Lowest level of a quantum-well structure with 250 meV barriers

In this cross-section the outer rectangles reach to infinity. The inner columns are 8, 4 and 4 nm wide, and the inner rows, from the top, 6, 6 and 8 nm high.

  1    2    3    4    5
  6    7   [8]   9   10
 11   12  [13] [14] [15]
 16  [17] [18] [19]  20
 21   22   23   24   25

Brackets mark the well material, with V = 0 and effective mass m = 0.045. Elsewhere V = 250 meV and m = 0.08. Bound the lowest level E of −∇·c∇ + V in the plane, where c = (38.1/m) meV·nm², and its binding energy below the continuum of the quantum wells. Where is the coarse lower bound's slack?

Bounds, including those on the binding energy, are rounded outwards (lower ones down, upper ones up). Gaps and binding energies come from the printed bounds.

In meV and nm, c = 846.7 in the well and 476.3 outside. Motion along any one column or row costs at least that line's one-dimensional lowest level ε.

line | well widths | ε ≥
column 1, 6, 11, 16, 21 | no well | 250
column 2, 7, 12, 17, 22 | 8 nm | 50.6
column 3, 8, 13, 18, 23 | 20 nm | 13.4
column 4, 9, 14, 19, 24 | 14 nm | 23.4
column 5, 10, 15, 20, 25 | 6 nm | 71.3
row 1, 2, 3, 4, 5 | no well | 250
row 6, 7, 8, 9, 10 | 4 nm | 107.4
row 11, 12, 13, 14, 15 | unbounded | 0
row 16, 17, 18, 19, 20 | 16 nm | 19.1
row 21, 22, 23, 24, 25 | no well | 250

The outermost lines put the continuum's edge between 71.323 and 71.324. With ε as the potential along the other axis, and the smaller c throughout, the adiabatic bound is E ≥ 37.7 by columns and 24.5 by rows. Hard walls around a 16×8 nm rectangle give E ≤ 846.7×5π²/256 ≤ 163.3, too high to show binding.

Hersch's method gives each shared border its own number p, and adds p∫ψ² over that border to the energy on one side and −p∫ψ² on the other, which changes nothing in total. Each rectangle then separates into intervals with these Robin coefficients at their ends (c∂ψ/∂n + pψ = 0), and E is at least the lowest rectangle's level. The table gives each interval's two coefficients and its ground state, with rounded constants and coordinates measured within the rectangle, and adds up the exact levels, each rounded down.

rectangle | x ends: ground state | y ends: ground state | level ≥
1 | (open, −305): exp(0.640x) | (−5, open): exp(−0.0105y) | 250 − 195.4 − 0.1 = 54.5
2 | (305, −170): sinh(0.356x + 0.63) | (−255, open): exp(−0.535y) | 250 − 60.5 − 136.6 = 52.9
3 | (170, 260): cos(0.410x − 0.72) | (−365, open): exp(−0.766y) | 250 + 80.2 − 279.8 = 50.4
4 | (−260, 55): cosh(0.554(4−x) + 0.21) | (−160, open): exp(−0.336y) | 250 − 146.5 − 53.8 = 49.7
5 | (−55, open): exp(−0.115x) | (−300, open): exp(−0.630y) | 250 − 6.4 − 189.0 = 54.6
6 | (open, −210): exp(0.441x) | (−225, 5): cosh(0.475(6−y) + 0.022) | 250 − 92.6 − 107.7 = 49.7
7 | (210, −325): cosh(0.682x + 0.77) | (15, 255): sin(0.220(6−y) + 0.39) | 250 − 221.8 + 23.1 = 51.3
8 | (325, 125): cos(0.324x − 0.87) | (−190, 365): sinh(0.213(6−y) + 0.54) | 88.9 − 38.4 = 50.5
9 | (−125, 35): cosh(0.294(4−x) + 0.26) | (−275, 160): cosh(0.578(6−y) + 0.66) | 250 − 41.3 − 159.0 = 49.7
10 | (−35, open): exp(−0.0735x) | (−305, 300): cosh(0.640(6−y) + 2.4) | 250 − 2.6 − 195.4 = 52.0
11 | (open, −75): exp(0.157x) | (−295, 225): cosh(0.620(6−y) + 1.0) | 250 − 11.9 − 182.8 = 55.3
12 | (75, −225): cosh(0.473x + 0.35) | (−205, −15): cosh(0.436(6−y) − 0.072) | 250 − 106.5 − 90.5 = 53.0
13 | (225, 0): cos(0.220(4−x)) | (−50, 190): sin(0.103(6−y) + 0.43) | 40.9 + 9.0 = 49.9
14 | (0, 100): cos(0.159x) | (5, 275): sin(0.182(6−y) + 0.51) | 21.5 + 28.0 = 49.5
15 | (−100, open): exp(−0.118x) | (185, 305): cos(0.269y − 0.68) | −11.9 + 61.1 = 49.2
16 | (open, −335): exp(0.703x) | (215, 295): sin(0.273(8−y) + 0.41) | 250 − 235.7 + 35.4 = 49.7
17 | (335, −60): sin(0.0815x + 0.20) | (315, 205): sin(0.229y + 0.55) | 5.6 + 44.4 = 50.0
18 | (60, 35): cos(0.164x − 0.41) | (315, 50): sin(0.180y + 0.45) | 22.7 + 27.3 = 50.0
19 | (−35, 245): cos(0.193x + 0.21) | (325, −5): sin(0.146y + 0.36) | 31.5 + 18.0 = 49.5
20 | (−245, open): exp(−0.514x) | (90, −185): cosh(0.389y + 0.53) | 250 − 126.1 − 72.1 = 51.8
21 | (open, −220): exp(0.462x) | (open, −215): exp(0.451y) | 250 − 101.7 − 97.1 = 51.2
22 | (220, −10): sin(0.141x + 0.30) | (open, −315): exp(0.661y) | 250 + 9.4 − 208.4 = 51.0
23 | (10, 30): cos(0.142x − 0.15) | (open, −315): exp(0.661y) | 250 + 9.5 − 208.4 = 51.1
24 | (−30, 295): sin(0.236(4−x) + 0.36) | (open, −325): exp(0.682y) | 250 + 26.6 − 221.8 = 54.8
25 | (−295, open): exp(−0.619x) | (open, −90): exp(0.189y) | 250 − 182.8 − 17.1 = 50.1

Hence E ≥ 49.2, set by rectangle 15. Subdividing tightens this. Each row below uses the optimal p on its grid for the lower bound, and Rayleigh–Ritz with piecewise biquadratic functions for the upper one. Those end in exponential tails.

parts per inner side | per open side | numbers p | lower | upper | gap/binding | time
1 | 1 | 40 | 49.96 | 55.94 | 31% | 10 ms
2 | 2 | 180 | 51.46 | 52.62 | 6.1% | 30 ms
4 | 4 | 760 | 51.99 | 52.26 | 1.4% | 0.1 s
8 | 8 | 3120 | 52.163 | 52.229 | 0.35% | 0.5 s
16 | 17 | 13284 | 52.209 | 52.226 | 0.089% | 2.9 s

It binds by 19.097 to 19.115 meV (the table divides by the first), where the adiabatic bound allows 33.7 and the certificate 22.2.

With undivided rectangles, the best p makes all 25 levels equal, and their Lagrange multipliers act as probabilities. On the best trial state the 25 inequalities have a total slack of 52.226 − 49.96 ≈ 2.3. The shares, uncertified, are:

rectangle | multiplier | trial probability | slack
18 | 22.1% | 23.5% | 6.6%
17 | 18.2% | 18.4% | 8.3%
19 | 15.3% | 15.9% | 5.6%
14 | 13.6% | 13.4% | 3.4%
13 | 12.1% | 12.3% | 4.3%
15 | 10.7% | 8.0% | 8.8%
12 | 1.7% | 2.1% | 24.7%
20 | 1.7% | 1.9% | 29.7%
8 | 1.5% | 1.4% | 1.4%
9 | 0.7% | 0.7% | 3.8%
22 | 0.6% | 0.6% | <0.1%
23 | 0.5% | 0.6% | <0.1%
10 | 0.6% | 0.5% | 0.4%
7 | 0.1% | 0.1% | 1.2%
25 | <0.1% | <0.1% | 0.8%
the other ten together | 0.6% | 0.6% | 1.0%